7 to 42 fermions held together by gravity

N identical fermions move in the three-dimensional continuum at zero total momentum, with H = Σpᵢ²/2m + Σv(rᵢⱼ) over all pairs and v(r) = −1/r. Units are ħ = m = 1. They have four spin states. Bound the bottom E of the spectrum when these hold 3 + 2 + 1 + 1, 4 + 4 + 4 + 1, 9 + 9 + 5 + 2 or 20 + 15 + 5 + 2 particles.

Bounds are rounded outwards (lower ones down, upper ones up), with each boson energy in the summary rounded up. Gaps come from the printed numbers.

Pairs. At zero total momentum H is the sum over pairs of ap² + v with a = 2/N (Hall–Post), so an even pair is above that operator's lowest even level, and an odd pair above its lowest odd one (0 if there is none). Even pairs outnumber odd ones by at most Σ(column − row) over the Young diagram whose columns are the spin populations.
Stars. H is also half the sum, over each choice of a central particle, of the others moving independently around it in ap² + v with a = 1/(N − 1) (Lévy-Leblond). They must fill its levels by Pauli's rule. Let Fₙ be the sum of the lowest n states; labels such as 1p count the levels within a partial wave. A spin state with n particles then contributes [(N − n)Fₙ + nFₙ₋₁]/2.
Upper bounds come from determinants of oscillator orbitals, the lowest being exp(−r²/2s), filled in the order x, y, z, xx, xy, xz, yy, …. With Q quanta, their internal kinetic energy is (Q + (3/2)(N − 1))/2s, and their potential energy is a sum of Talmi integrals Iₖ, the means of v in the densities r²ᵏ exp(−r²/2s). As v is concave in r², any tangent α + λr² lies above it, and that solvable problem bounds E from the same side (envelope theory).

N = 3 + 2 + 1 + 1. At a = 2/7 the even and odd levels are −7/8 and −7/32. The diagram gives 3, so at least 9 of the 21 pairs are odd, and E ≥ 12 × (−7/8) + 9 × (−7/32) ≥ −12.47. At a = 1/6 the lowest states are at or above −3/2 (1s) and −3/8 (2s, 1p ×3), so E ≥ 2 F₃ + 4 F₂ + 7 F₁ = 2 × (−9/4) + 4 × (−15/8) + 7 × (−3/2) ≥ −22.50. The determinant has Q = 3 and ⟨H⟩ = 6/s + (23/2)I₀ + (17/2)I₁ + I₂. At s = 0.722, I₀, I₁, … ≈ −0.9390, −0.6260, −0.5008, so ⟨H⟩ ≈ 8.31 − 16.62 and E ≤ −8.31. The tangent at r = 2.29 has α ≈ −0.6550 and λ ≈ 0.04164, so E ≤ 21α + 12√(14λ) ≤ −4.59.

N = 4 + 4 + 4 + 1. At a = 2/13 the even and odd levels are −13/8 and −13/32. The diagram gives −3, so on average at least 40.5 of the 78 pairs are odd, and E ≥ 37.5 × (−13/8) + 40.5 × (−13/32) ≥ −77.4. At a = 1/12 the lowest states are at or above −3 (1s) and −3/4 (2s, 1p ×3), so E ≥ 13.5 F₄ + 6 F₃ + 6 F₁ = 13.5 × (−21/4) + 6 × (−9/2) + 6 × (−3) ≥ −115.9. The determinant has Q = 9 and ⟨H⟩ = 13.5/s + (123/4)I₀ + 36I₁ + (45/4)I₂. At s = 0.31, I₀, I₁, … ≈ −1.433, −0.9554, −0.7643, so ⟨H⟩ ≈ 43.55 − 87.06 and E ≤ −43.5. The tangent at r = 1.56 has α ≈ −0.9615 and λ ≈ 0.1317, so E ≤ 78α + 27√(26λ) ≤ −25.0.

N = 9 + 9 + 5 + 2. At a = 2/25 the even and odd levels are −25/8 and −25/32. The diagram gives −58, so at least 179 of the 300 pairs are odd, and E ≥ 121 × (−25/8) + 179 × (−25/32) ≥ −518.0. At a = 1/24 the lowest states are at or above −6 (1s), −3/2 (2s, 1p ×3) and −2/3 (3s, 2p ×3), so E ≥ 16 F₉ + 9 F₈ + 10 F₅ + 2.5 F₄ + 11.5 F₂ + F₁ = 16 × (−44/3) + 9 × (−14) + 10 × (−12) + 2.5 × (−21/2) + 11.5 × (−15/2) + 1 × (−6) ≥ −599.2. The determinant has Q = 32 and ⟨H⟩ = 34/s + (1237/16)I₀ + (2201/16)I₁ + (145/16)I₂ + (959/16)I₃ + (129/8)I₄. At s = 0.168, I₀, I₁, … ≈ −1.9466, −1.2978, −1.0382, −0.88989, −0.79102, so ⟨H⟩ ≈ 202.4 − 404.5 and E ≤ −202.1. The tangent at r = 1.28 has α ≈ −1.1719 and λ ≈ 0.23842, so E ≤ 300α + 68√(50λ) ≤ −116.7.

N = 20 + 15 + 5 + 2. At a = 1/21 the even and odd levels are −21/4 and −21/16. The diagram gives −275, so at least 568 of the 861 pairs are odd, and E ≥ 293 × (−21/4) + 568 × (−21/16) ≥ −2284. At a = 1/41 the lowest states are at or above −41/4 (1s), −41/16 (2s, 1p ×3), −41/36 (3s, 2p ×3, 1d ×5) and −41/64 (4s, 3p ×3, 2d ×5), so E ≥ 11 F₂₀ + 10 F₁₉ + 13.5 F₁₅ + 7.5 F₁₄ + 18.5 F₅ + 2.5 F₄ + 20 F₂ + F₁ = 11 × (−1107/32) + 10 × (−2173/64) + 13.5 × (−2009/64) + 7.5 × (−123/4) + 18.5 × (−41/2) + 2.5 × (−287/16) + 20 × (−205/16) + 1 × (−41/4) ≥ −2066. The determinant has Q = 81 and ⟨H⟩ ≈ 71.25/s − 428.73/√s. At s = 0.11, ⟨H⟩ ≈ 647.73 − 1292.67 and E ≤ −644. The tangent at r = 1.15 has α ≈ −1.3043 and λ ≈ 0.32876, so E ≤ 861α + 142.5√(84λ) ≤ −374.

Summary. The first bound puts every pair in the even level. The gap is between the best lower bound and the upper one, relative to the size of the lower bound.
N | no Pauli rule | parity | stars | upper bound | gap
3 + 2 + 1 + 1 | −18.38 | −12.47 | −22.50 | −8.31 | 33% (parity)
4 + 4 + 4 + 1 | −126.8 | −77.4 | −115.9 | −43.5 | 44% (parity)
9 + 9 + 5 + 2 | −937.5 | −518.0 | −599.2 | −202.1 | 61% (parity)
20 + 15 + 5 + 2 | −4521 | −2284 | −2066 | −644 | 69% (stars)
Subtracting the energy of a Gaussian state of as many bosons proves that antisymmetry costs at least −12.47 + 15.59 = 3.12 for N = 7, −77.4 + 107.5 = 30.1 for N = 13, −518.0 + 795.7 = 277.7 for N = 25 and −2066 + 3836 = 1770 for N = 42.